# Bounds from the two-particle reduced Hamiltonian: 8 electrons in 6 orbitals of the molecule ClC1NN1

The molecule CH₃ClN₂ (SMILES ClC1NN1, with its heavy atoms numbered from the left). Bond lengths in Å: Cl–C 1.78; N3–H6 1.02. We keep 8 electrons in 6 delocalized RHF/6-31G orbitals, named by their main parts, and freeze the other 32. Filled in the mean field: 1 = σ(N3–H6), 2 = σ(Cl–C), 3 = σ(N3–H6) − sp(N3) + p(Cl), 4 = sp(N3) + p(Cl). Empty: 5 = σ*(Cl–C), 6 = σ*(N3–H6). Only the repulsion integrals that round to at least 30 millihartree in size are kept, and the mean field of the others is included in h.

H = Σ h_pq E_pq + ½ Σ (pq|rs) (E_pq E_rs − δ_qr E_ps), where E_pq = a†_p↑ a_q↑ + a†_p↓ a_q↓. It is defined by these rounded integrals, in units of 5 millihartree, with h_pq = h_qp and (pq|rs) = (qp|rs) = (rs|pq). Any others are zero.
h11 = −720, h22 = −652, h33 = −579, h44 = −558, h55 = −491, h66 = −493, h12 = 4, h13 = 6, h14 = 6, h16 = −58, h23 = −3, h24 = −18, h25 = −5, h34 = 51, h35 = −16, h36 = −6, h45 = −7, h56 = 4
(11|11) = 148, (11|22) = 52, (11|33) = 82, (11|44) = 65, (11|55) = 52, (11|66) = 130, (22|22) = 115, (22|33) = 65, (22|44) = 72, (22|55) = 103, (22|66) = 51, (33|33) = 84, (33|44) = 75, (33|55) = 62, (33|66) = 76, (44|44) = 78, (44|55) = 68, (44|66) = 62, (55|55) = 102, (55|66) = 52, (66|66) = 129
(13|13) = 9, (14|14) = 6, (16|16) = 28, (23|23) = 6, (25|25) = 25, (34|34) = 38, (36|36) = 7
(11|12) = −11, (11|14) = −6, (11|16) = 17, (11|23) = 10, (11|25) = −6, (11|34) = −35, (11|35) = 8, (11|56) = −12, (22|12) = 8, (22|23) = −8, (22|24) = 7, (22|34) = 14, (22|56) = 10, (33|13) = −6, (33|16) = 12, (33|34) = −16, (33|36) = 6, (44|16) = 8, (44|25) = 8, (55|12) = 6, (55|23) = −6, (55|25) = −11, (55|34) = 11, (55|56) = 10, (66|12) = −8, (66|13) = 9, (66|14) = −8, (66|23) = 8, (66|25) = −6, (66|34) = −29, (66|35) = 7, (66|56) = −12
(12|34) = 7, (13|14) = −7, (13|16) = −6, (16|34) = −10, (16|36) = 8, (16|46) = −7, (23|34) = −11, (24|34) = 7, (25|34) = 11, (34|35) = −7, (34|46) = 6, (34|56) = 6

Proved bounds are rounded outwards, and the gaps between them come from the printed numbers. Means, estimates and other approximate numbers below are rounded one at a time, so a list of them can miss its exact total in the last digit, and one that shows as zero may just be small. The bounds and gains that are used to compare choices come from unrounded coefficients, so a proof with rounded ones can differ from them. Choices that are combined are tuned again together, so their gains do not simply add.

The aim is to bound the lowest energy E of 8 electrons from below, with a proof that diagonalizes only a two-particle matrix.

## A trial state

H is small enough to diagonalize numerically, so we use the ground state and its energy to choose a short trial state, allowing up to nine configurations and 36 determinants in all. For an upper bound, mix these configurations, where |↑2↓202⟩ means a†_1↑ a†_2↑ a†_2↓ a†_3↓ a†_4↑ a†_4↓ a†_6↑ a†_6↓ acting on the vacuum, and so on:
φ1 = |222200⟩
φ2 = |202220⟩
φ3 = |022202⟩
φ4 = |↑2↓202⟩ − |↓2↑202⟩
φ5 = |↑22↓02⟩ − |↓22↑02⟩
The determinant |222200⟩ has the energy −2·720 − 2·652 − 2·579 − 2·558 + 148 + 115 + 84 + 78 + 4·52 + 4·82 + 4·65 + 4·65 + 4·72 + 4·75 − 2·9 − 2·6 − 2·6 − 2·38 = −3067. By the Slater–Condon rules, the lower triangle of ⟨φi|H + 3067|φj⟩ is
φ1: 0
φ2: 25, 293
φ3: 28, 0, 411
φ4: −16, 0, 20, 712
φ5: 14, 0, −6, 32, 706
Take ψ = 50 φ1 − 4 φ2 − 3 φ3 + φ4 − φ5. Then ⟨ψ|H + 3067|ψ⟩ = −11815 and ⟨ψ|ψ⟩ = 2529, so E ≤ −3067 − 11815/2529 ≤ −3071.67.

## Putting every pair in the lowest pair state

Each of N particles belongs to N − 1 pairs, so H is the sum over all pairs of M/(N − 1), where M = h(1) + h(2) + (N − 1) v(1, 2) is Coleman's reduced Hamiltonian for two particles, and v is the repulsion. If M's lowest eigenvalue is m, then M − m is a sum of projectors on pair states, each of which contributes the square of an operator that removes a pair. There are N(N − 1)/2 pairs, so E ≥ N m/2.

Write s12 for the singlet pair state of orbitals 1 and 2, t12 for their triplets, and so on. The diagonal of M is 2 h_pp + (N − 1)(pp|pp) for s_pp, and h_pp + h_qq + (N − 1)((pp|qq) ± (pq|pq)) for s_pq and t_pq. All eigenvalues below include the off-diagonal elements too, and were bounded in exact arithmetic.

With N = 8 electrons, the diagonal is
s11 −404, s12 −1008, s13 −662, s14 −781, s15 −847, s16 −107, s22 −499, s23 −734, s24 −706, s25 −247, s26 −788, s33 −570, s34 −346, s35 −636, s36 −491, s44 −570, s45 −573, s46 −617, s55 −268, s56 −620, s66 −83
t12 −1008, t13 −788, t14 −865, t15 −847, t16 −499, t23 −818, t24 −706, t25 −597, t26 −788, t34 −878, t35 −636, t36 −589, t45 −573, t46 −617, t56 −620
Its lowest singlet and triplet eigenvalues are at least −1078.97 and −1063.93, so E ≥ −4·1078.97 = −4315.88.

The same can be done with the 4 holes. The completely filled state has the energy −2300. Holes repel each other as electrons do, and their one-particle matrix is minus the Fock matrix of that state, h′_pq = −h_pq − Σ_r (2 (pq|rr) − (pr|rq)):
h′11 = −147, h′22 = −118, h′33 = −165, h′44 = −160, h′55 = −260, h′66 = −343, h′12 = 3, h′13 = −10, h′14 = 9, h′16 = 1, h′23 = −6, h′25 = 24, h′34 = 36, h′35 = −14, h′56 = 2

With N = 4 holes, the diagonal is
s11 150, s12 −109, s13 −39, s14 −94, s15 −251, s16 −16, s22 109, s23 −70, s24 −62, s25 6, s26 −308, s33 −78, s34 14, s35 −239, s36 −259, s44 −86, s45 −216, s46 −317, s55 −214, s56 −447, s66 −299
t12 −109, t13 −93, t14 −130, t15 −251, t16 −184, t23 −106, t24 −62, t25 −144, t26 −308, t34 −214, t35 −239, t36 −301, t45 −216, t46 −317, t56 −447
Its lowest singlet and triplet eigenvalues are at least −470.76 and −447.6, so E ≥ −2300 − 2·470.76 = −3241.52.

Holes do better, so go on with holes. The bound is still about 169.9 below the upper bound.

## Limits on how the pairs can be distributed

From now on let s12 and t12 also stand for the mean numbers of hole pairs in those states, and n1 for the mean number of holes in orbital 1. Counting pairs gives 3 n1 = 2 s11 + Σ_q (s1q + t1q), over q ≠ 1. The bound lets all 6 pairs sit in one state, which fermions can't do. None of these quantities can be negative:
- 3 − Σ s, summed over all singlet states, which is half the excess of the total spin squared over its least value.
- 1 − n_p + s_pp, 2 − n_p − n_q + 2 s_pq and 6 − 3 n_p − 3 n_q + 2 t_pq, from squaring the operators that add a pair of holes (the D condition).
- n_p − 2 s_pp, n_p + s_pq − t_pq and 3 n_p − 3 s_pq − t_pq, from squaring the operators that flip a spin in p, or move a particle from p to q without or with a spin matrix (the G condition).
Subtracting any positive multiples of them from H only lowers it, and changes only the diagonal of M and a constant. Subtracting x s_pq or x t_pq lowers that element by 3x, and subtracting x n_p lowers each element by x for each of its particles in p.

Optimizing all 103 quantities together shows that they could raise the bound to about −3140.20 (computed, not proved), and we look for a short proof that comes close to that. We add a few quantities at a time, and stop when the rest would close little of the gap to the upper bound.

## Round 1

The bound so far would be reached by about these numbers of pairs, after sharing out any under 0.1 among the rest:
s55 = 0.18, s56 = 5.31, s66 = 0.51
They imply n ≈ (0.00, 0.00, 0.00, 0.00, 1.89, 2.11), against (0.01, 0.01, 0.00, 0.00, 1.99, 1.99) in ψ. That puts more than two holes in orbital 6. By itself a quantity can help only if it is negative for these numbers, and it can be used most heavily if it is nearly zero in ψ. Each table has a selection of the quantities not yet subtracted. Of those that are clearly negative, it has up to seven that are most negative compared with their effect on M, and any with Σ s. Of those that are clearly positive, it has the one that is smallest in ψ. The last column is what each quantity would add alone, with the best multiples (computed, not proved).

| quantity | for these numbers | in ψ | gain |
| --- | --- | --- | --- |
| 3 − Σ s | −3.00 | 0.00 | 23.2 |
| 1 − n5 + s55 | −0.71 | 0.01 | 37.9 |
| n5 − 2 s55 | 1.53 | 0.00 | 0.0 |
| 1 − n6 + s66 | −0.60 | 0.01 | 14.4 |
| 6 − 3 n1 − 3 n6 + 2 t16 | −0.33 | 0.00 | 2.6 |
| 6 − 3 n5 − 3 n6 + 2 t56 | −6.00 | 0.00 | 23.1 |
| 3 n5 − 3 s56 − t56 | −10.26 | 0.03 | 46.3 |
| 3 n6 − 3 s56 − t56 | −9.60 | 0.04 | 46.2 |

Optimizing these together, and leaving out those that add little, leads us to subtract
26.8(1 − n5 + s55) + 26.2(1 − n6 + s66) + 15.2(3 n5 − 3 s56 − t56)

This leaves the constant 53 to pay, and the diagonal of M becomes
s11 150, s12 −109, s13 −39, s14 −94, s15 −269.8, s16 10.2, s22 109, s23 −70, s24 −62, s25 −12.8, s26 −281.8, s33 −78, s34 14, s35 −257.8, s36 −232.8, s44 −86, s45 −234.8, s46 −290.8, s55 −332, s56 −302.8, s66 −325.2
t12 −109, t13 −93, t14 −130, t15 −269.8, t16 −157.8, t23 −106, t24 −62, t25 −162.8, t26 −281.8, t34 −214, t35 −257.8, t36 −274.8, t45 −234.8, t46 −290.8, t56 −394
Its lowest singlet and triplet eigenvalues are at least −394.8 and −394.76, so E ≥ −2300 − 2·394.8 − 53 = −3142.6.

## Where the slack is

As we saw, all the quantities together give about −3140.20. They only change the diagonal of M. The full D, Q and G conditions, whose squares also mix different orbitals, would give about −3071.96 with the same limit on the spin (both computed, not proved).

The lower bound is at most 70.93 below the upper bound. Evaluating each nonnegative part in ψ shows where that slack lies.

| part | slack |
| --- | --- |
| 26.8(1 − n5 + s55) | 0.17 |
| 26.2(1 − n6 + s66) | 0.13 |
| 15.2(3 n5 − 3 s56 − t56) | 0.47 |
| the pairs above the lowest eigenvalue of M | 70.16 |

## Result

So −3142.60 ≤ E ≤ −3071.67 is proved for this Hamiltonian. The window is 70.93 wide (about 355 millihartree). Diagonalizing in floating point gives E ≈ −3071.93, which isn't part of the proof.